Sharing out the kinetic energy in H₅⁴⁺ as a piece of the body-centred cubic lattice

Nuclei 1–5, each of charge 1, are fixed at (0,0,0), (1,1,1), (2,2,0), (3,3,1) and (4,4,2), in units of 1.5/√3. An electron in ℝ³, at distances r₁, …, r₅ from them, has H = −½Δ − 1/r₁ − … − 1/r₅ in atomic units. How well do fragments of fewer than 5 nuclei bound its ground energy E from below?

Bounds are rounded outwards (lower ones down, upper ones up). Gaps, and the percentages of them closed, come from the printed bounds.

The point group is Cs, and no two sites are equivalent. The distances are
site | to 1 | to 2 | to 3 | to 4 | to 5
1 | 0 | 1.5 | 2.45 | 3.77 | 5.20
2 | 1.5 | 0 | 1.5 | 2.45 | 3.77
3 | 2.45 | 1.5 | 0 | 1.5 | 3
4 | 3.77 | 2.45 | 1.5 | 0 | 1.5
5 | 5.20 | 3.77 | 3 | 1.5 | 0

If H is an average of Hamiltonians with charges on fewer sites, E is at least the average of their ground energies, since H's ground state is a trial state for each of these fragments. Single atoms do best with charge 5 each and the weights 1/5, 1/5, 1/5, 1/5 and 1/5, which gives E ≥ −12.5. For more sites, a search with linear programs picks weights, and charges in steps of 0.5. Beyond pairs it skips some sets of sites, favouring the most spread out. Pairs are certified in spheroidal coordinates, larger fragments by Birman–Schwinger.

With nearest-neighbour pairs:
−½Δ − 3/r₁ − 2/r₂ (sites 1.5 apart) ≥ −5.871, weight 1/3
−½Δ − 2/r₂ − 3/r₃ (sites 1.5 apart) ≥ −5.871, weight 1/6
−½Δ − 3/r₃ − 2/r₄ (sites 1.5 apart) ≥ −5.871, weight 1/6
−½Δ − 2/r₄ − 3/r₅ (sites 1.5 apart) ≥ −5.871, weight 1/3
The charges add up: (1/3)(3) = 1 on {1}; (1/3)(2) + (1/6)(2) = 1 on {2}; (1/6)(3) + (1/6)(3) = 1 on {3}; (1/6)(2) + (1/3)(2) = 1 on {4}; (1/3)(3) = 1 on {5}. So E ≥ −(1/3)(5.871) − (1/6)(5.871) − (1/6)(5.871) − (1/3)(5.871) ≥ −5.871.

With all pairs:
−½Δ − 2.5/r₁ − 2.5/r₃ (sites 2.45 apart) ≥ −4.214, weight 1/5
−½Δ − 2.5/r₁ − 2.5/r₄ (sites 3.77 apart) ≥ −3.793, weight 1/5
−½Δ − 2.5/r₂ − 2.5/r₄ (sites 2.45 apart) ≥ −4.214, weight 1/5
−½Δ − 2.5/r₂ − 2.5/r₅ (sites 3.77 apart) ≥ −3.793, weight 1/5
−½Δ − 2.5/r₃ − 2.5/r₅ (sites 3 apart) ≥ −3.983, weight 1/5
The charges add up: (1/5)(2.5) + (1/5)(2.5) = 1 on {1}; (1/5)(2.5) + (1/5)(2.5) = 1 on {2}; (1/5)(2.5) + (1/5)(2.5) = 1 on {3}; (1/5)(2.5) + (1/5)(2.5) = 1 on {4}; (1/5)(2.5) + (1/5)(2.5) = 1 on {5}. So E ≥ −(1/5)(4.214) − (1/5)(3.793) − (1/5)(4.214) − (1/5)(3.793) − (1/5)(3.983) ≥ −4.000.

With triples:
−½Δ − 1.5/r₁ − 1.5/r₂ − 2/r₄ (sites 1.5, 3.77, 2.45 apart) ≥ −3.119, weight 25/96
−½Δ − 1.5/r₁ − 1/r₃ − 1.5/r₄ (sites 2.45, 3.77, 1.5 apart) ≥ −2.315, weight 3/64
−½Δ − 2/r₁ − 1.5/r₃ − 2/r₄ ≥ −3.710, weight 31/192
−½Δ − 1.5/r₁ − 1.5/r₃ − 1.5/r₅ (sites 2.45, 5.20, 3 apart) ≥ −2.296, weight 13/192
−½Δ − 2/r₁ − 1.5/r₄ − 1.5/r₅ (sites 3.77, 5.20, 1.5 apart) ≥ −2.820, weight 11/192
−½Δ − 1.5/r₂ − 1.5/r₃ − 2/r₅ (sites 1.5, 3.77, 3 apart) ≥ −2.991, weight 13/32
The charges add up: (25/96)(1.5) + (3/64)(1.5) + (31/192)(2) + (13/192)(1.5) + (11/192)(2) = 1 on {1}; (25/96)(1.5) + (13/32)(1.5) = 1 on {2}; (3/64)(1) + (31/192)(1.5) + (13/192)(1.5) + (13/32)(1.5) = 1 on {3}; (25/96)(2) + (3/64)(1.5) + (31/192)(2) + (11/192)(1.5) = 1 on {4}; (13/192)(1.5) + (11/192)(1.5) + (13/32)(2) = 1 on {5}. So E ≥ −(25/96)(3.119) − (3/64)(2.315) − (31/192)(3.710) − (13/192)(2.296) − (11/192)(2.820) − (13/32)(2.991) ≥ −3.052.

With quadruples:
−½Δ − 1.5/r₁ − 1/r₂ − 1.5/r₃ − 1.5/r₅ (sites 1.5, 2.45, 5.20, 1.5, 3.77, 3 apart) ≥ −3.115, weight 31/166
−½Δ − 1.5/r₁ − 1.5/r₂ − 2/r₄ (sites 1.5, 3.77, 2.45 apart) ≥ −3.119, weight 6/83
−½Δ − 1.5/r₁ − 1.5/r₂ − 1.5/r₄ − 1.5/r₅ (sites 1.5, 3.77, 5.20, 2.45, 3.77, 1.5 apart) ≥ −3.289, weight 15/166
−½Δ − 1.5/r₁ − 1/r₃ − 1/r₄ − 0.5/r₅ (sites 2.45, 3.77, 5.20, 1.5, 3, 1.5 apart) ≥ −2.039, weight 11/83
−½Δ − 2/r₁ − 1.5/r₃ − 1.5/r₄ − 1/r₅ ≥ −3.510, weight 23/166
−½Δ − 1.5/r₂ − 1/r₃ − 1/r₄ − 1/r₅ (sites 1.5, 2.45, 3.77, 1.5, 3, 1.5 apart) ≥ −2.691, weight 63/166
The charges add up: (31/166)(1.5) + (6/83)(1.5) + (15/166)(1.5) + (11/83)(1.5) + (23/166)(2) = 1 on {1}; (31/166)(1) + (6/83)(1.5) + (15/166)(1.5) + (63/166)(1.5) = 1 on {2}; (31/166)(1.5) + (11/83)(1) + (23/166)(1.5) + (63/166)(1) = 1 on {3}; (6/83)(2) + (15/166)(1.5) + (11/83)(1) + (23/166)(1.5) + (63/166)(1) = 1 on {4}; (31/166)(1.5) + (15/166)(1.5) + (11/83)(0.5) + (23/166)(1) + (63/166)(1) = 1 on {5}. So E ≥ −(31/166)(3.115) − (6/83)(3.119) − (15/166)(3.289) − (11/83)(2.039) − (23/166)(3.510) − (63/166)(2.691) ≥ −2.883.

All 5 nuclei together, with 10 Sturmian shells each, give −2.6857 ≤ E ≤ −2.6757 in 1.9 s. Gaps are measured from −2.6757.
fragments | site sets tried | lower | gap/(−E) | previous gap closed | added time
atoms | 5 | −12.5 | 367% | – | –
nearest-neighbour pairs | 4 | −5.871 | 119% | 67% | 0.3 s
all pairs | 10 | −4.000 | 49% | 59% | 0.3 s
triples | 6 | −3.052 | 14% | 72% | 23 s
quadruples | 4 | −2.883 | 7.7% | 45% | 25 s

By weight, the chosen pairs are 3.09 apart, against 2.66 over all 10 pairs. Searching again without one pair takes −4.000 to −4.144 for {3,5}, −4.098 for {1,3}, −4.098 for {2,4}, −4.047 for {1,4} and −4.047 for {2,5}. The pair bound lets each fragment choose its own state, with these uncertified moments:
state | ⟨−½Δ⟩ | ⟨1/r⟩ at 1 | ⟨1/r⟩ at 2 | ⟨1/r⟩ at 3 | ⟨1/r⟩ at 4 | ⟨1/r⟩ at 5
{1,3}, charges 2.5, 2.5 | 2.88 | 1.42 | – | 1.42 | – | –
{1,4}, charges 2.5, 2.5 | 3.09 | 1.38 | – | – | 1.38 | –
{2,4}, charges 2.5, 2.5 | 2.88 | – | 1.42 | – | 1.42 | –
{2,5}, charges 2.5, 2.5 | 3.09 | – | 1.38 | – | – | 1.38
{3,5}, charges 2.5, 2.5 | 3.01 | – | – | 1.40 | – | 1.40
all 5 | 0.79 | 0.472 | 0.835 | 1.01 | 0.764 | 0.389
On average they pay 2.99 of kinetic energy for 6.99 of attraction, where the real state pays 0.79 for 3.5.

The nuclei repel by at least 4.538, so the −4.000 from all pairs, unlike the atoms' bound, puts this geometry above −0.5, the energy of hydrogen and 4 distant bare nuclei.